12 repelling beads joined by 21 springs

Classical beads a to l move in three dimensions. Each of the springs ab, ad, af, aj, bc, bh, bk, cd, ck, cl, de, dl, ef, eg, ei, gh, gk, gl, hi, hj, kl has the energy r²/2, and each of the 66 pairs of beads adds 1/r, r being their distance. Springs can cross. Enclose the lowest energy E₀.

Bounds are rounded outwards (lower ones down, upper ones up), the best c down, and energies in other dimensions up. Gaps come from the printed bounds.

For any w > 0, 1/r ≥ m(w) − wr²/2 with m = (3/2)w^(1/3), and equality at w = 1/r³. Giving each pair a weight w leaves Σ m(w) plus a quadratic form in the positions, with the matrix Ω = L − L(w), where L is the springs' graph Laplacian and L(w) that of the weights. So Ω ⪰ 0 proves E₀ ≥ Σ m(w).

Equal weights. The degrees are 4, 4, 4, 4, 4, 2, 4, 4, 2, 2, 4, 4, and det(λ − L) = λ(λ − 3)²(λ − 4)(λ² − 8λ + 8)(λ³ − 12λ² + 43λ − 41)². Its lowest nonzero root, 1.1716, must cover the eigenvalue 12w of L(w), so w = 0.09763 (rounded down) and E₀ ≥ 45.58.

Paths. There are 21, 30, 15 pairs at graph distances D = 1, 2, 3. Try w = c/D³. By Cauchy–Schwarz a pair's r² is at most D times the sum of r² along a shortest path, so it loads each spring there by c/D², shared equally among such paths. The loads, divided by c, are
ab ad bh de eg gh: 1 + 4/4 + (17/6)/9 = 2.3148
af aj ef ei hi hj: 1 + 3/4 + (17/6)/9 = 2.0648
bc bk cd dl gk gl: 1 + (5/2)/4 + (11/6)/9 = 1.8287
ck cl kl: 1 + 1/4 = 1.25
Loads up to 1 keep Ω ⪰ 0, so c ≈ 0.4320. The unrounded c gives m ≈ 1.1339, 0.5670, 0.3780 and E₀ ≥ 46.49. Testing Ω directly allows c = 0.5738, for 51.10.

Free weights. E is convex in the Gram matrix of the beads, so its minimum in 11 dimensions is easy to find, and its unrounded distances give the best w, here rounded down.
pairs | D | r | w | m
ab ad bh de eg gh | 1 | 1.436 | 0.337 | 1.0438
af aj ef ei hi hj | 1 | 1.355 | 0.401 | 1.1061
bc bk cd dl gk gl | 1 | 1.261 | 0.498 | 1.1890
ck cl kl | 1 | 1.055 | 0.851 | 1.4215
ac el hk | 2 | 2.049 | 0.116 | 0.7315
ae ah eh | 2 | 1.734 | 0.191 | 0.8638
ak al ce ch ek hl | 2 | 2.455 | 0.0675 | 0.6107
bd bg dg | 2 | 1.625 | 0.232 | 0.9217
bf bi di dj fg gj | 2 | 2.604 | 0.0566 | 0.5759
bj df gi | 2 | 1.797 | 0.172 | 0.8342
bl cg dk | 2 | 1.818 | 0.166 | 0.8244
fi fj ij | 2 | 2.187 | 0.0956 | 0.6859
ag be dh | 3 | 2.209 | 0.0927 | 0.6789
ai ej fh | 3 | 2.373 | 0.0748 | 0.6320
cf cj fl ik il jk | 3 | 2.932 | 0.0396 | 0.5113
ci fk jl | 3 | 3.302 | 0.0277 | 0.4539
Ω has the diagonal 1.724, 1.322, 0.778, 1.322, 1.724, 0.54, 1.322, 1.724, 0.54, 0.54, 0.778, 0.778, and exact elimination finds only the positive pivots 1.72, 1.07, 0.574, 0.686, 1.31, 0.07, 0.620, 0.657, 0.006, 0.003, 0.02. So E₀ ≥ 54.364. Weights of 14 digits (0.01 s) give 54.397297, and with the best of 150 descents in 3D,
54.397297 ≤ E₀ ≤ 54.397298.

Relative to the upper bound, the gap is 16% with equal weights, 15% with paths, 6.1% with the best c and under 0.0001% with free weights. The relaxed optimum spans 3 dimensions (numerically), with Σx² = 12.8, 5.77, 5.77 along its principal axes. The best energies found in 1D (74.6658) and in 2D (57.6925) obey the same bound.